The magnetization curve of the spin-(½, ½, 3/2) Heisenberg three-leg ladder

Each cell n ∈ ℤ has spins aₙ, bₙ and cₙ of lengths ½, ½ and 3/2 (ħ = 1), and

H = H₀ − h Sᶻ_total, with H₀ = Σₙ [aₙ·aₙ₊₁ + bₙ·bₙ₊₁ + cₙ·cₙ₊₁ + 0.75 (aₙ·bₙ + bₙ·cₙ)].

Bound M, the ground state's Sᶻ per cell, for h ≥ 0.

Bounds on energies, M and h are rounded outwards (lower ones down, upper ones up). Widths come from the printed bounds.

Let e(h) be the ground-state energy per cell. At h = 4.2, the translates of

K = a₁·a₂ + b₁·b₂ + c₁·c₂ + 0.375 a₁·b₁ + 0.375 a₂·b₂ + 0.375 b₁·c₁ + 0.375 b₂·c₂ − 2.1 aᶻ₁ − 2.1 aᶻ₂ − 2.1 bᶻ₁ − 2.1 bᶻ₂ − 2.1 cᶻ₁ − 2.1 cᶻ₂

add up to H. The lowest sectors of K begin at −7.902 for total Sᶻ = 2 (32 states), −8.393 for 3 (17), −8.158 for 4 (6) and −7 for 5 (1). So e(4.2) ≥ −8.393.

Below, L ≤ e comes in the same way from clusters of up to nine spins, with optimized weights. These are separate certificates, which are not printed, and L(4.2) = −8.126 improves on the bound from K. A matrix-product state with ⟨H₀⟩ ≤ ε and magnetization m (both rounded safely) gives e ≤ U = ε − hm, rounded up. Reversing all spins shows that M ≥ 0 for h > 0. A ground state at h is a trial state at h′, so (h′ − h)M ≤ U(h) − L(h′), and the best h′ on each side gives the last column. A cluster certificate proves M = 2.5 for h > 6.517.

h | ε | m | U | L | proved M
0 | −4.3312 | 0 | −4.3312 | −4.594 | within ±0.44
0.6 | −4.2684 | 0.2001 | −4.3884 | −4.659 | 0 to 0.66
1.2 | −4.0479 | 0.4433 | −4.5798 | −4.855 | 0 to 0.91
1.8 | −3.6333 | 0.7186 | −4.9267 | −5.175 | 0.22 to 1.19
2.4 | −2.9867 | 1.026 | −5.4491 | −5.665 | 0.49 to 1.46
3 | −2.2543 | 1.2986 | −6.1501 | −6.351 | 0.81 to 1.65
3.6 | −1.5184 | 1.522 | −6.9976 | −7.193 | 1.11 to 1.86
4.2 | −0.7271 | 1.7251 | −7.9725 | −8.126 | 1.35 to 2.01
4.8 | 0.1196 | 1.9134 | −9.0647 | −9.223 | 1.56 to 2.18
5.4 | 1.0316 | 2.0923 | −10.2668 | −10.373 | 1.78 to 2.28
6 | 2.0301 | 2.2675 | −11.5749 | −11.673 | 2.00 to 2.38
6.6 | 3.5 | 2.5 | −13 | −13 | 2.5

The trial magnetization rises at every step of this grid until it saturates.

At h = 3, the rows 1.8 and 4.2 give (−5.175 + 6.1501)/1.2 ≤ M ≤ (−6.1501 + 8.126)/1.2. That interval depends on the cluster (a run of sites in the order a₁, b₁, c₁, a₂, …) as follows.

best of up to three clusters of each length, by the sum of both L | L(1.8) | L(4.2) | M(3) | width, as a part of saturation | time
a₁…c₂ | −5.722 | −8.393 | 0.35 to 1.87 | 61% | 0.1 s
c₁…c₃ | −5.301 | −8.146 | 0.70 to 1.67 | 39% | 0.9 s
b₁…c₃ | −5.231 | −8.126 | 0.76 to 1.65 | 36% | 2 s
first table (up to 9 spins) | −5.175 | −8.126 | 0.81 to 1.65 | 34% | 3 s

The rounded table can't prove an exactly flat plateau, but it limits how wide one can be. A state of magnetization M has ⟨H₀⟩ ≥ L + hM for every row of the first table. To be a ground state it must lie at or below every trial energy, which is possible only between the fields listed here for chosen values of M.

M | ⟨H₀⟩ ≥ | lowest h | highest h
1/2 | −4.255 | (−4.255 + 4.3312)/0.5 ≥ 0.15 | (−2.9867 + 4.255)/(1.026 − 0.5) ≤ 2.42
3/2 | −1.793 | (−1.793 + 2.9867)/(1.5 − 1.026) ≥ 2.51 | (0.1196 + 1.793)/(1.9134 − 1.5) ≤ 4.63